A two-dimensional donor with Rashba coupling, in an in-plane Zeeman field

In effective atomic units, H = ½p² + 3(σ_xp_y − σ_yp_x) − σ_x − 1/r, with Pauli matrices σ. Enclose E, the lowest level with even parity under x → −x combined with σ_x, in the 2D continuum.

Bounds are rounded outwards (lower ones down, upper ones up), and each ε up to which W ≥ 0 is proved is rounded down. Gaps and percentages come from the printed numbers.

Without the attraction, H₀ has the lowest band ½p² − √((3p_y − 1)² + (3p_x)²). At its minimum the spin lies along the field, and the energy is E₀ = −3²/2 − 1 = −5.5. Below, a label (m, spin) stands for its normalized projection on the mirror sector, so that m = 0 with ↑ has the spinor (|↑⟩ + |↓⟩)/√2.

Absorbing the coupling into a matrix gauge field costs at most (9 + 9)/2, so the diamagnetic inequality gives E ≥ −2 − 9 − 1 = −12. Giving 0.195p² to the attraction puts its lowest level in this sector, n = 1/2, at −2/0.39. Then the band of H₀ − 0.195p² starts at −3²/1.22 − 1 = −511/61. Together, E ≥ −13.506. From above, the trial function e^(−λr) with n, m, spin = 1/2, 0, ↑ has ⟨H⟩ = 0.5λ² − 2λ − 1, and λ = 2 gives E ≤ −3.

To prove E ≥ ε, show that H − ε has no negative eigenvalue. For a share t of the kinetic energy, write H − ε = [t(p² + λ²)/2 − 1/r] + W. The bracket is diagonal in the Sturmians, which are Coulomb functions with the common exponent λ and ⟨1/r⟩ = 1. Its entries are tλn − 1, with n = radial nodes + |m| + ½, so only the first few are negative. If W ≥ 0, then W ≥ WP(PWP)⁻¹PW for any projector P (Aronszajn), and with P on a few Sturmians that leaves a finite matrix. For one function φ, with w = ⟨s, Wφ⟩ on each Sturmian s, the determinant changes sign, so that one negative eigenvalue is lifted, if ⟨φ, Wφ⟩ + Σw²/(tλn − 1) < 0. Sturmians left out of a table have w = 0.

Take t = 0.29, λ = 4.5 and ε = −10.3. Then the band of H₀ − 0.145p² starts at −3²/1.42 − 1 = −521/71. That is at least ε + tλ²/2 = −7.36375, so W ≥ 0. For the single Sturmian φ with n, m, spin = 1/2, 0, ↑,
  Wφ = [1.5975/r + 0.175 + 3(σ_xp_y − σ_yp_x) − σ_x]φ.
The table has each operator's element between s and φ at λ = 1. By scaling, w is their sum with the weights 0.175/4.5 ≈ 0.038889, 3 and −1/4.5 ≈ −0.22222, plus 1.5975 for s = φ.
s (n, m, spin) | overlap | σ_xp_y − σ_yp_x | σ_x | w | tλn − 1 | w²/(tλn − 1)
1/2, 0, ↑ | 1/2 | 0 | 1/2 | 1.506 | −0.3475 | −6.527
3/2, 0, ↑ | −1/2 | 0 | −1/2 | 0.09167 | 0.9575 | 0.0088
3/2, 1, ↓ | 0 | √2/2 | 0 | 2.121 | 0.9575 | 4.698
The last column and ⟨φ, Wφ⟩ = 1.506 add up to −0.31 < 0. That lifts the bracket's only negative entry, so E ≥ −10.3.

A mixture φ = Σ c·s does better, at t = 0.19, λ = 5 and ε = −9.22. Then the band of H₀ − 0.095p² starts at −3²/1.62 − 1 = −59/9. That covers ε + tλ²/2 = −6.845. With ⟨X⟩ for ⟨s, Xφ⟩ at λ = 5,
  w = ⟨s, Wφ⟩ = 4.05·n·c − 3.28⟨1⟩ + 3⟨σ_xp_y − σ_yp_x⟩ − ⟨σ_x⟩.
s (n, m, spin) | c | ⟨1⟩ | ⟨σ_xp_y − σ_yp_x⟩ | ⟨σ_x⟩ | w | tλn − 1 | w²/(tλn − 1)
1/2, 0, ↑ | 15 | 1.7000 | −4.2426 | 1.7000 | 10.371 | −0.525 | −204.87
3/2, 0, ↑ | −2 | −1.900000 | 1.224745 | −1.900000 | −0.34377 | 0.425 | 0.278
3/2, 1, ↑ | 0 | 0 | 0 | −1.9732 | 1.9732 | 0.425 | 9.1612
3/2, 1, ↓ | −6 | −1.97321 | 11.3137 | 0 | 3.9632 | 0.425 | 36.958
5/2, 0, ↑ | −1 | −0.100000 | 4.24264 | −0.100000 | 3.0309 | 1.375 | 6.6810
5/2, 1, ↑ | 0 | 0 | 0 | 1.5392 | −1.5392 | 1.375 | 1.7230
5/2, 1, ↓ | 1 | 1.5392 | −2.4495 | 0 | −2.2721 | 1.375 | 3.7545
7/2, 0, ↑ | 0 | 0.300000 | −1.22474 | 0.300000 | −4.9582 | 2.325 | 10.574
7/2, 1, ↑ | 0 | 0 | 0 | −0.28284 | 0.28284 | 2.325 | 0.0344
7/2, 1, ↓ | 0 | −0.282843 | −1.73205 | 0 | −4.2684 | 2.325 | 7.8362
Here Σ cw = 127.2 and the last column sums to −127.9. Their total is negative, so E ≥ −9.22.

Now P takes all Sturmians with n ≤ N. The upper bound is Rayleigh–Ritz's in the same shells, with its own λ, and both are checked in interval arithmetic.
N | functions | λ | t | lower | upper | gap/binding | seconds, given λ
1/2 | 1 | 4.5 | 0.29 | −10.3 | −3.0 | 2.2 | 0.009
3/2 | 4 | 4 | 0.27 | −9.33 | −8.16 | 0.35 | 0.009
5/2 | 9 | 4 | 0.25 | −9.01 | −8.68 | 0.098 | 0.009
9/2 | 25 | 4 | 0.24 | −8.8788 | −8.8623 | 0.0049 | 0.01
13/2 | 49 | 4 | 0.24 | −8.87192 | −8.87111 | 2.4e-4 | 0.01
19/2 | 100 | 4 | 0.24 | −8.8715730 | −8.8715647 | 2.5e-6 | 0.02
27/2 | 196 | 4 | 0.24 | −8.871569525 | −8.871569506 | 5.6e-9 | 0.04
The binding energy obeys 3.371569506 ≤ E₀ − E ≤ 3.371569525, and relative gaps use its lower end. The earlier lower bounds fall short of the best upper one by 93% (diamagnetic inequality), 137% (shared kinetic energy), 42% (one-function projection) and 10% (mixture).

Perturbation theory from −2 adds −1 at first order, and −9 (|m| = 1) at second order. Its total, −12.00, is below the best lower bound by 93% of the binding energy.

Keeping only the lowest angular momenta, at N = 13/2 and the same λ, with t searched afresh:
max abs(m) | its weight in ψ at N = 27/2 (uncertified) | lower | upper
0 | 0.61211 | −10.2 | −2.9
1 | 0.38075 | −8.899 | −8.831
2 | 0.00704 | −8.87215 | −8.8705
3 | 9.7e-5 | −8.87192 | −8.87110
4 | 1.2e-6 | −8.87192 | −8.87111

At N = 13/2 and λ = 4, a small t leaves more Sturmians with tλn < 1, and a large t makes W ≥ 0 fail sooner:
t | 1/(tλ) | W ≥ 0 is proved up to ε = | lower
0.02 | 12.5 | −5.752 | none found
0.06 | 4.17 | −6.268 | −8.8797
0.1 | 2.50 | −6.800 | −8.8744
0.24 | 1.04 | −8.842 | −8.87192
0.47 | 0.532 | −13.251 | −13.26

The best Ritz function's moments (uncertified), with the first trial's in brackets, are ⟨1/r⟩ ≈ 5.51 (4.00), ⟨r⟩ ≈ 0.338 (0.500), ⟨σ_xp_y − σ_yp_x⟩ ≈ −3.58 (0) and ⟨σ_x⟩ ≈ 0.748 (1.00).

Other levels, bounded the same way:
sector | level | lower | upper | level − E ≥ | ≤
odd mirror parity | 1 | −7.7156 | −7.7155 | 1.1559 | 1.1561

The sector's lowest level of H + gσ_x is concave in g, and its slope is the mean ⟨σ_x⟩. So the chords between lower bounds at ±g and E ≤ −8.871569506 enclose that mean.
g | lower at g | lower at −g | mean ≥ | ≤
0.3 | −8.652037965 | −9.100204550 | 0.731 | 0.763
0.03 | −8.849178570 | −8.894051168 | 0.7463 | 0.7494
0.003 | −8.869326321 | −8.873813636 | 0.74772 | 0.74805